Weighted Anderson clusters for the spin-½ Heisenberg chain of linked triangles

Each cell n ∈ ℤ has spins aₙ, bₙ and cₙ of length ½ (ħ = 1), and

H = Σₙ [aₙ·bₙ + bₙ·cₙ + aₙ·cₙ + cₙ·aₙ₊₁].

Bound the ground-state energy per cell, e, by sharing each coupling among its copies in a finite cluster, equally and then optimally.

Gaps come from the printed, rounded bounds.

If the translates of K add up to H, then e is at least K's lowest level. All bounds are verified and rounded outwards. On the consecutive sites a₁, b₁, c₁, a₂ (written a₁…a₂), equal shares give

K = a₁·b₁ + b₁·c₁ + a₁·c₁ + c₁·a₂.

For total spin 0, with a₁ + b₁ of length 0 or 1, the matrix is [[−3/2, 0], [0, −1/2]]. The sectors of K begin at −1.5 for total spin 0 (2 multiplets), −1 for 1 (3) and 1 for 2 (1). So e ≥ −1.5.

On a₁…b₂, equal shares give

K = (1/2) (a₁·b₁ + a₂·b₂) + b₁·c₁ + a₁·c₁ + c₁·a₂.

The sectors of K begin at −1.3974 for total spin ½ (5 multiplets), −1.028 for 3/2 (4) and 1 for 5/2 (1). The lowest is a root of 8λ³ + 12λ² − λ − 3. So e ≥ −1.398.

The lowest multiplet has ⟨a₁·b₁⟩ = 0.25 and ⟨a₂·b₂⟩ = −0.63. To first order, moving part of a positive coupling to a copy with a higher mean raises the level. Optimizing and rounding gives

K = 0.65 a₁·b₁ + 0.35 a₂·b₂ + b₁·c₁ + a₁·c₁ + c₁·a₂.

The sectors of K begin at −1.2683 for total spin ½, −1.018 for 3/2 and 1 for 5/2. The lowest is a root of 80λ³ + 108λ² − 13λ − 27. So e ≥ −1.269.

Matrix-product states of bond dimension χ give e ≤ −1.150 (χ = 2), −1.202 (χ = 4), −1.2099 (χ = 8), −1.2104 (χ = 16) and −1.2105 (χ = 32 to 48). For 13 of the 30 clusters tried, picked by their results, the table has the lower bound with equal shares, that level's total spin, and the bound with optimized shares. A gap is the distance to −1.2105 as a fraction of |e| ≈ 1.2105.

cluster | spins | states | equal shares | total spin | gap | optimized | gap | time
a₁…a₂ | 4 | 16 | −1.5 | 0 | 24% | −1.5 | 24% | 0.01 s
c₁…a₃ | 5 | 32 | −1.267 | ½ | 4.7% | −1.267 | 4.7% | 0.01 s
a₁…c₂ | 6 | 64 | −1.5 | 0 | 24% | −1.267 | 4.7% | 0.02 s
a₁…a₃ | 7 | 128 | −1.310 | ½ | 8.2% | −1.239 | 2.4% | 0.04 s
a₁…b₃ | 8 | 256 | −1.335 | 0 | 10% | −1.237 | 2.2% | 0.07 s
a₁…c₃ | 9 | 512 | −1.343 | ½ | 11% | −1.230 | 1.6% | 0.08 s
a₁…a₄ | 10 | 1024 | −1.306 | 0 | 7.9% | −1.226 | 1.3% | 0.2 s
b₁…b₄ | 10 | 1024 | −1.376 | 0 | 14% | −1.230 | 1.6% | 0.2 s
c₁…c₄ | 10 | 1024 | −1.306 | 0 | 7.9% | −1.226 | 1.3% | 0.2 s
c₁…a₅ | 11 | 2048 | −1.249 | ½ | 3.2% | −1.223 | 1.0% | 0.2 s
a₁…c₄ | 12 | 4096 | −1.322 | 0 | 9.2% | −1.222 | 0.95% | 0.7 s
a₁…a₅ | 13 | 8192 | −1.267 | ½ | 4.7% | −1.2193 | 0.73% | 0.8 s
a₁…b₅ | 14 | 16384 | −1.286 | 0 | 6.2% | −1.2188 | 0.69% | 3 s

So −1.2188 ≤ e ≤ −1.2105. The lower bound comes from the row a₁…b₅, by a separate certificate that is not printed. Optimized, a₁…a₃ already beats the −1.249 of eleven spins with equal shares. The cluster b₁…b₄, which cuts a₁·b₁, a₁·c₁ on the left and b₄·c₄, a₄·c₄ on the right, leaves an optimized gap of 0.0195, which is 1.3 times the 0.0155 of a₁…a₄, which cuts c₀·a₁ on the left and a₄·b₄, a₄·c₄ on the right. On c₁…a₅ optimizing gains 0.026. With the rest kept equal, reweighting aₙ·bₙ alone recovers 35% of the unrounded gain; bₙ·cₙ alone, 35%; aₙ·cₙ alone, 11%; cₙ·aₙ₊₁ alone, 74% (separate gains need not add up).

On a₁…b₅, the rounded shares below, listed from left to right, prove e ≥ −1.223. This cluster's −1.2188 in the table above uses the shares before rounding. At the optimum, some state of the lowest level gives all copies of a term one mean. The means are uncertified.

term | copies' means at equal shares | new shares | common mean at the optimum | trial state
aₙ·bₙ | −0.75, −0.03, −0.55, 0.01, −0.64 | 0.03, 0.24, 0.43, 0.28, 0.02 | −0.347 | −0.344
bₙ·cₙ | 0.00, −0.55, −0.13, −0.64 | 0.07, 0.32, 0.42, 0.19 | −0.346 | −0.344
aₙ·cₙ | 0.00, −0.06, 0.01, −0.06 | 0.06, 0.28, 0.42, 0.24 | 0.013 | 0.013
cₙ·aₙ₊₁ | −0.73, −0.40, −0.70, −0.31 | 0.14, 0.41, 0.36, 0.09 | −0.539 | −0.536

Periodic rings have the uncertified energies per cell −1.1873 for 3 cells (above [−1.2188, −1.2105]), −1.2200 for 4 (below) and −1.1999 for 5 (above).

With coupling J on cₙ·aₙ₊₁, the cluster a₁…b₂ has these rounded best shares. The upper bounds use χ ≤ 16.

J | equal-share bound | shares of aₙ·bₙ | e ≥ | e ≤
0.25 | −1.259 | 0.9, 0.1 | −0.872 | −0.850
0.5 | −1.285 | 0.8, 0.2 | −1.001 | −0.961
1.5 | −1.586 | 0.54, 0.46 | −1.561 | −1.494
2 | −1.902 | 0.45, 0.55 | −1.870 | −1.803